Building a superpotential for a Jaffe halo, one function at a time

In the continuum in three dimensions, H = −½∇² + V(r) (ħ = 1, unit mass), with V(r) = −10 ln(1 + 1/r). Bound the lowest level E with ℓ = 0 and with ℓ = 1 by factorizing H. Errors are relative to the binding energy.

Bounds are rounded outwards (lower ones down, upper ones up). Errors come from the printed numbers, unless stated otherwise.

For ℓ = 0 and any φ(r), let A = d/dr − 1/r + φ. On reduced radial functions H = ½A†A + L, where L = V + ½(φ′ + 2φ/r − φ²), so E ≥ inf L (Barta), as A†A ≥ 0. If the solution of Au = 0 has a finite norm and energy, it gives the upper bound ⟨L⟩. Maximizing inf L is a convex problem. Of 27 candidate terms, each step adds the one that does best and can be rounded and proved in interval arithmetic, with near ties going to the shorter formula. A few of the others, picked by rank, are compared with it, using unrounded and uncertified optima. The tables give each step's bounds, L at a few radii, and the time to round and prove the lower bound. Errors are measured from the middle of the node count's interval.

1. Alone, a constant leaves an error of 13%. Using 1/(2 + r) instead would make it 1.5 times as large, and using e^(−0.5r) instead would make it 1.6 times as large. With φ = 2.7, L = 2.7/r − 3.645 − 10 ln(1/r + 1) ≥ −9.44, tightest at r ≈ 0.37. Here u = r exp(−2.7r).
2. Adding r/√(0.25 + r²) removes 88% of the error. That gain would be 97% as large with r e^(−r), 93% with r/(1 + r²) and under 1% with 1/r. With φ = 1.1 + 2.18r/√(0.25 + r²), L = 1.1/r − 0.605 + 3.27/√(0.25 + r²) − 2.398r/√(0.25 + r²) − 10 ln(1/r + 1) − 2.3762r²/(0.25 + r²) − 1.09r²/(0.25 + r²)^(3/2) ≥ −8.48, tightest at r ≈ 0.17 and 0.67. Here u = r exp(−1.1r − 2.18√(0.25 + r²)).
3. Adding r/√(0.01 + r²) removes 45% of the error. That gain would be 90% as large with 1/(0.1 + r), 25% with r e^(−0.5r) and under 1% with 1/r. With φ = 0.24 + 2r/√(0.25 + r²) + 0.95r/√(0.01 + r²), φ′ = 4/(1 + 4r²)^(3/2) + 9.5/(1 + 100r²)^(3/2) and L ≥ −8.423, tightest at r ≈ 0.57.
4. Adding 1/(0.5 + r) removes 73% of the error. That gain would be 83% as large with r/√(4 + r²). With φ = 2.6 + 0.52r/√(0.25 + r²) + 0.856r/√(0.01 + r²) − 1.194/(0.5 + r), φ′ = 1.04/(1 + 4r²)^(3/2) + 8.56/(1 + 100r²)^(3/2) + 4.776/(1 + 2r)² and L ≥ −8.372, tightest at r ≈ 0.26 and 0.78.
5. Adding 1/(0.1 + r) removes 97% of the error. That gain would be 89% as large with e^(−10r). With φ = 4.17 − 0.012r/√(0.25 + r²) − 0.098r/√(0.01 + r²) − 1.1795/(0.5 + r) − 0.16856/(0.1 + r), φ′ = −0.024/(1 + 4r²)^(3/2) − 0.98/(1 + 100r²)^(3/2) + 4.718/(1 + 2r)² + 16.856/(1 + 10r)² and L ≥ −8.3535, tightest at r ≈ 0.33 and 0.80.

A validated node count gives −8.35286423 < E < −8.35286421.
step | lower | error | upper | error | L(0.08) | L(0.27) | L(0.5) | L(0.83) | L(1) | time
1 | −9.44 | 13% | −8.21 | 1.7% | 4.08 | −9.13 | −9.23 | −8.30 | −7.88 | 7 ms
2 | −8.48 | 1.5% | −8.3501 | 0.033% | −6.92 | −8.37 | −8.42 | −8.43 | −8.34 | 40 ms
3 | −8.423 | 0.84% | −8.3499 | 0.035% | −8.132 | −8.380 | −8.415 | −8.328 | −8.197 | 80 ms
4 | −8.372 | 0.23% | −8.352794 | 0.00084% | −7.906 | −8.372 | −8.361 | −8.371 | −8.364 | 0.1 s
5 | −8.3535 | 0.0076% | −8.35286397 | 3.0×10⁻⁶% | −8.35335 | −8.35326 | −8.35320 | −8.35349 | −8.35310 | 0.2 s

Refitting without one term multiplies the final unrounded error by 76 (a constant), 1.1 (r/√(0.25 + r²)), 3.5 (r/√(0.01 + r²)), 110 (1/(0.5 + r)) and 31 (1/(0.1 + r)). At step 5 the dual optimum (uncertified), the lowest-energy distribution that these terms can't rule out, puts probabilities 0.035, 0.476 and 0.489 at r ≈ 0.0841, 0.316 and 0.789. Its ⟨r⟩ ≈ 0.539 and ⟨V⟩ ≈ −11.7 compare with the true 0.544 and −11.7.

For ℓ = 1, L = V + ½(φ′ + 4φ/r − φ²).

1. Alone, a constant leaves an error of 7.0%. Using 1/(5 + r) instead would make it 1.6 times as large, and using e^(−0.2r) instead would make it 1.7 times as large. With φ = 2.3, L = 4.6/r − 2.645 − 10 ln(1/r + 1) ≥ −5.02, tightest at r ≈ 0.85. Here u = r² exp(−2.3r).
2. Adding 1/(0.5 + r) removes 98% of the error. That gain would be 91% as large with r e^(−0.5r). With φ = 3.055 − 1.203/(0.5 + r), L = 6.11/r − 4.6665125 − 10 ln(1/r + 1) − 2.406/(r(0.5 + r)) + 3.675165/(0.5 + r) − 0.1221045/(0.5 + r)² ≥ −4.6975, tightest at r ≈ 0.68. Here u = r² (0.5 + r)^(1.203) exp(−3.055r).
3. Adding r/√(0.04 + r²) removes 92% of the error. That gain would be 84% as large with r/(0.25 + r²). With φ = 2.692 − 1.1853/(0.5 + r) + 0.35333r/√(0.04 + r²), φ′ = 4.7412/(1 + 2r)² + 1.76665/(1 + 25r²)^(3/2) and L ≥ −4.6924, tightest at r ≈ 0.16, 0.53 and 1.2.

A validated node count gives −4.69197584 < E < −4.69197583.
step | lower | error | upper | error | L(0.3) | L(0.64) | L(1) | L(1.5) | L(3) | time
1 | −5.02 | 7.0% | −4.655 | 0.79% | −1.98 | −4.87 | −4.98 | −4.69 | −3.99 | 7 ms
2 | −4.6975 | 0.12% | −4.691910 | 0.0014% | −4.585 | −4.6973 | −4.6961 | −4.6964 | −4.6957 | 20 ms
3 | −4.6924 | 0.0090% | −4.69197560 | 5.0×10⁻⁶% | −4.68906 | −4.69222 | −4.69223 | −4.69217 | −4.68518 | 80 ms

At step 3 the dual optimum (uncertified), the lowest-energy distribution that these terms can't rule out, puts probabilities 0.003, 0.265 and 0.732 at r ≈ 0.163, 0.520 and 1.25. Its ⟨r⟩ ≈ 1.05 and ⟨V⟩ ≈ −7.20 compare with the true 1.08 and −7.20.

These factorizations alone put the excitation energy between 3.6604 and 3.6616.